Classical Heisenberg spins on the ABC-stacked triangular lattice, with J₁, J₂ and J₅

The infinite ABC-stacked triangular lattice consists of the integer points (x, y, z) with x − y ≡ z mod 3, with metric R² = x² + xy + y² + 4z². Each site has a classical unit vector S in three dimensions, and H = Σ J Sᵢ·Sⱼ, counting each pair once, with couplings labelled by symmetry class.

class | R² | example | pairs per site
1 | 3 | (0,0,0) to (1,1,0) | 3
2 | 5 | (0,0,0) to (1,0,1) | 3
5 | 11 | (0,0,0) to (2,1,1) | 6

Bound the ground-state energy per site, E₀, for (J₁, J₂, J₅) = (12, 4, 1), (−4, 1, −1), (4, 1, 2) and (3, 3, 1).

Decimal bounds are rounded outwards (lower ones down, upper ones up). The field that saturates the spins is rounded up, and gaps come from the printed bounds.

The Luttinger–Tisza method relaxes |S| = 1 on every site to ⟨|S|²⟩ = 1 on average. The energy is then a quadratic form in Fourier modes, so E₀ ≥ min λ(k), where λ is Λ = ½ Σ J e^(ik·r), summed over the separations r. Here k·r = ux + vy + wz.
Λ = J₁(cos(2u−v) + cos(u+v) + cos(u−2v)) + J₂(cos(u+w) + cos(u−v−w) + cos(v−w)) + J₅(cos(3u−v+w) + cos(3u−2v−w) + cos(2u+v+w) + cos(2u−3v−w) + cos(u+2v−w) + cos(u−3v+w))

Symmetric points of the zone give:
k₁ = (0°, 0°, 0°): 3J₁ + 3J₂ + 6J₅
k₂ = (0°, 0°, 180°): 3J₁ − 3J₂ − 6J₅
k₃ = (−60°, 60°, 60°): J₂ + 2J₅ − J₁
k₄ = (60°, −60°, 120°): −J₁ − J₂ − 2J₅

For (12, 4, 1), in terms of each class's mean C = ⟨Sᵢ·Sⱼ⟩, the energy per site is E = 36C₁ + 12C₂ + 6C₅ ≥ −54. A squared sum of the spins a, b, c, … of a cluster is never negative, and averaging it over the cluster's symmetry images constrains these means. Brackets give the classes of its pairs. Elaborate squares can do better than simple ones, but are listed only where they match the best bound from λ.
On the equilateral triangle a (2,−1,0), b (0,0,0), c (1,1,0) [all pairs in class 1], ⟨|a + b + c|²⟩ = 3 + 6C₁, so L₁ = 1 + 2C₁ ≥ 0.
On the tetrahedron a (2,−1,0), b (0,0,0), c (1,1,0), d (1,0,1) [ab, ac, bc in class 1; ad, bd, cd in 2], ⟨|a + b + c + d|²⟩ = 4 + 6C₁ + 6C₂, so L₂ = 2 + 3C₁ + 3C₂ ≥ 0.
On the tetrahedron a (0,0,0), b (1,1,0), c (−1,2,0), d (0,−1,1) [ab, ac, bc in 1; ad in 2; bd, cd in 5], ⟨|a + b + c + d|²⟩ = 4 + 6C₁ + 2C₂ + 4C₅, so L₃ = 2 + 3C₁ + C₂ + 2C₅ ≥ 0. So E + 21 = 9L₁ + 3L₂ + 3L₃ ≥ 0.
In floating point, λ = 54, 18, −6, −18 at the symmetric points. The least found is −18.6311, at k = (103.5°, −16.5°, 120°). A grid of N steps along each reciprocal period misses at most B(2π/N)²/8, where B sums bounds on Λ's second derivatives in those phases. With B = 94, the grids N = 8, 64, 8192 (refined only where needed, in interval arithmetic) have the least λ = −18.6274, −18.6274, −18.6311, and so prove E₀ ≥ −25.9, −18.75, −18.6312, in 0.3 s.
Coplanar spins at azimuth k·r on the site at r, with k = (103.5°, −16.5°, 120°), all at polar angle 90° (as whenever none is given), have C = (−0.466138, −0.150250, −0.007863) and E ≤ −18.6311. So −18.6312 ≤ E₀ ≤ −18.6311. Relative to the size of the upper bound, the gaps were 190% (bonds), 13% (squares) and 0.00054% (Luttinger–Tisza, all from the grid and rounding). The lower bound used only ⟨|S|²⟩ = 1, so it holds for every mode. The uniform mode has eigenvalue 54, so at magnetization M, E ≥ −18.6312 + 72.6312M², and a field h ≥ 145.27, which adds −hM, saturates the spins.

For (−4, 1, −1), E = −12C₁ + 3C₂ − 6C₅ ≥ −21.
On (0,0,0), (1,1,0), (0,−1,1) [ab in 1; ac in 2; bc in 5], ⟨|2b − a − c|²⟩ = 6 − 4C₁ + 2C₂ − 4C₅, so L₄ = 3 − 2C₁ + C₂ − 2C₅ ≥ 0. So E + 15 = 3L₄ + 6(1 − C₁) ≥ 0.
Here λ = −15, −9, 3, 5 at the symmetric points. The least found is −15, at k₁.
Collinear spins with k = (0°, 0°, 0°) have C = (1, 1, 1) and E = −15. So E₀ = −15. The gaps were 40% (bonds) and 0 (squares).

For (4, 1, 2), E = 12C₁ + 3C₂ + 12C₅ ≥ −27.
On (0,0,0), (−1,2,0), (2,1,1) [ab in 1; ac, bc in 5], L₅ = ⟨|a + b + c|²⟩ = 3 + 2C₁ + 4C₅ ≥ 0. So E + 21/2 = 3L₃ + (3/2)L₅ ≥ 0.
Here λ = 27, −3, 1, −9 at the symmetric points. The least found is −9.1814, at k = (52.5°, −52.5°, 84.1°). With B = 73, the grids N = 8, 64, 8192 have the least λ = −9, −9.1791, −9.1814, and so prove E₀ ≥ −14.7, −9.268, −9.1815, in 0.2 s.
Coplanar spins with k = (52.5°, −52.5°, 84.1°) have C = (−0.28259, −0.17298, −0.43928) and E ≤ −9.1813. So −9.1815 ≤ E₀ ≤ −9.1813. The gaps were 194% (bonds), 14% (squares) and 0.0022% (Luttinger–Tisza, all from the grid and rounding).

For (3, 3, 1), E = 9C₁ + 9C₂ + 6C₅ ≥ −24.
On the sites of L₃, L₆ = ⟨|a + b + c + 2d|²⟩ = 7 + 6C₁ + 4C₂ + 8C₅ ≥ 0.
On the parallelogram a (0,0,0), b (1,1,0), c (0,−1,1), d (1,0,1) [ab, cd in 1; ac, ad, bd in 2; bc in 5], ⟨|a + b + c + d|²⟩ = 4 + 4C₁ + 6C₂ + 2C₅, so L₇ = 2 + 2C₁ + 3C₂ + C₅ ≥ 0. So E + 41/5 = L₃ + (1/5)L₆ + (12/5)L₇ ≥ 0.
Here λ = 24, −6, 2, −8 at the symmetric points. The least found is −8, at k₄. With B = 53, the grids N = 8, 64, 8192 each have the least λ = −8, and so prove E₀ ≥ −12.1, −8.064, −8.0001.
Collinear spins with k = (60°, −60°, 120°) have C = (−1/3, −1/3, −1/3) and E = −8. So −8.0001 ≤ E₀ ≤ −8. The gaps were 200% (bonds), 2.5% (squares) and 0.0013% (Luttinger–Tisza, all from the grid and rounding).